Closed walks for free fermions on an open chain of ten sites

Each site has one fermion mode, and the number of particles is free. Enclose the lowest eigenvalue E₀ of
  (a) H = (−2c₁†c₂ − c₂†c₃ − 2c₃†c₄ − 2c₄†c₅ − c₅†c₆ − 2c₆†c₇ − 2c₇†c₈ − c₈†c₉ − 2c₉†c₁₀ + h.c.)
  (b) H = (−2c₁†c₂ − 3c₂†c₃ − 2c₃†c₄ − 3c₄†c₅ − 3c₅†c₆ − 3c₆†c₇ − 2c₇†c₈ − 3c₈†c₉ − 2c₉†c₁₀ + h.c.)

Bounds, including intermediate ones, are rounded outwards (lower ones down, upper ones up). Percentages come from the rounded numbers as printed.

(a) Let T be the one-particle matrix. Filling its negative levels gives E₀ = (tr T − S)/2, with S = tr |T|. S is bounded through the traces of powers of T, which are sums over closed walks. Here tr T = 0. Applied to each site's unit vector, T, T² and T³ give
  site 1 (and 10, in another order): (0, −2, 0, 0, 0, 0, 0, 0, 0, 0), (4, 0, 2, 0, 0, 0, 0, 0, 0, 0), (0, −10, 0, −4, 0, 0, 0, 0, 0, 0)
  site 2 (and 9): (−2, 0, −1, 0, 0, 0, 0, 0, 0, 0), (0, 5, 0, 2, 0, 0, 0, 0, 0, 0), (−10, 0, −9, 0, −4, 0, 0, 0, 0, 0)
  site 3 (and 8): (0, −1, 0, −2, 0, 0, 0, 0, 0, 0), (2, 0, 5, 0, 4, 0, 0, 0, 0, 0), (0, −9, 0, −18, 0, −4, 0, 0, 0, 0)
  site 4 (and 7): (0, 0, −2, 0, −2, 0, 0, 0, 0, 0), (0, 2, 0, 8, 0, 2, 0, 0, 0, 0), (−4, 0, −18, 0, −18, 0, −4, 0, 0, 0)
  site 5 (and 6): (0, 0, 0, −2, 0, −1, 0, 0, 0, 0), (0, 0, 4, 0, 5, 0, 2, 0, 0, 0), (0, −4, 0, −18, 0, −9, 0, −4, 0, 0)
Their squared norms add up to tr T² = 2·4 + 2·5 + 2·5 + 2·8 + 2·5 = 54, tr T⁴ = 2·20 + 2·29 + 2·45 + 2·72 + 2·45 = 422 and tr T⁶ = 2·116 + 2·197 + 2·421 + 2·680 + 2·437 = 3702. By Hölder's inequality, √((tr T²)³/tr T⁴) ≤ S ≤ √(n tr T²) for n sites. That is √(54³/422) ≤ S ≤ √(10·54), or 19.3167 ≤ S ≤ 23.2380.

By the rows' sums of absolute values, every level has a size x between 0 and 4. Sum over the levels a polynomial that is nonnegative there, and whose only odd power is x:
  (x − 2)²(4 − x)(x + 8) = −x⁴ + 44x² − 144x + 128, so S ≤ (−422 + 44·54 + 128·10)/144 = 539/24 ≤ 22.4584
  (x² − 4x + 3)²(x² + 8x + 19) = x⁶ − 23x⁴ + 235x² − 384x + 171, so S ≤ (3702 − 23·422 + 235·54 + 171·10)/384 = 2099/96 ≤ 21.8646
  x(2x − 5)²(4 − x)(36x² + 324x + 845) = −144x⁶ + 4504x⁴ − 56325x² + 84500x, so S ≥ (144·3702 − 4504·422 + 56325·54)/84500 ≥ 19.8100
Finally, E₀ = −S/2.

Hence −10.9323 ≤ E₀ ≤ −9.9050, a gap of 10% of the upper bound's depth below the spectrum's mean (at 0). Numerically (uncertified) E₀ ≈ −10.5541, so the upper bound has 63% of the slack.

(b) Here tr T = 0. Applied to each site's unit vector, T, T² and T³ give
  site 1 (and 10): (0, −2, 0, 0, 0, 0, 0, 0, 0, 0), (4, 0, 6, 0, 0, 0, 0, 0, 0, 0), (0, −26, 0, −12, 0, 0, 0, 0, 0, 0)
  site 2 (and 9): (−2, 0, −3, 0, 0, 0, 0, 0, 0, 0), (0, 13, 0, 6, 0, 0, 0, 0, 0, 0), (−26, 0, −51, 0, −18, 0, 0, 0, 0, 0)
  site 3 (and 8): (0, −3, 0, −2, 0, 0, 0, 0, 0, 0), (6, 0, 13, 0, 6, 0, 0, 0, 0, 0), (0, −51, 0, −44, 0, −18, 0, 0, 0, 0)
  site 4 (and 7): (0, 0, −2, 0, −3, 0, 0, 0, 0, 0), (0, 6, 0, 13, 0, 9, 0, 0, 0, 0), (−12, 0, −44, 0, −66, 0, −27, 0, 0, 0)
  site 5 (and 6): (0, 0, 0, −3, 0, −3, 0, 0, 0, 0), (0, 0, 6, 0, 18, 0, 9, 0, 0, 0), (0, −18, 0, −66, 0, −81, 0, −18, 0, 0)
So tr T² = 2·4 + 2·13 + 2·13 + 2·13 + 2·18 = 122, tr T⁴ = 2·52 + 2·205 + 2·241 + 2·286 + 2·441 = 2450 and tr T⁶ = 2·820 + 2·3601 + 2·4861 + 2·7165 + 2·11565 = 56024. By Hölder's inequality, √(122³/2450) ≤ S ≤ √(10·122), or 27.2242 ≤ S ≤ 34.9285.

Now x ≤ 6:
  (x − 3)²(6 − x)(x + 12) = −x⁴ + 99x² − 486x + 648, so S ≤ (−2450 + 99·122 + 648·10)/486 = 8054/243 ≤ 33.1441
  (x² − 7x + 10)²(x² + 14x + 59) = x⁶ − 68x⁴ + 2211x² − 6860x + 5900, so S ≤ (56024 − 68·2450 + 2211·122 + 5900·10)/6860 ≤ 31.8027
  x(x − 4)²(6 − x)(7x² + 98x + 400) = −7x⁶ + 524x⁴ − 16192x² + 38400x, so S ≥ (7·56024 − 524·2450 + 16192·122)/38400 ≥ 28.2237
Finally, E₀ = −S/2.

Hence −15.9014 ≤ E₀ ≤ −14.1118, a gap of 13% of the upper bound's depth below the spectrum's mean (at 0). Numerically E₀ ≈ −15.1657, so the upper bound has 59% of the slack.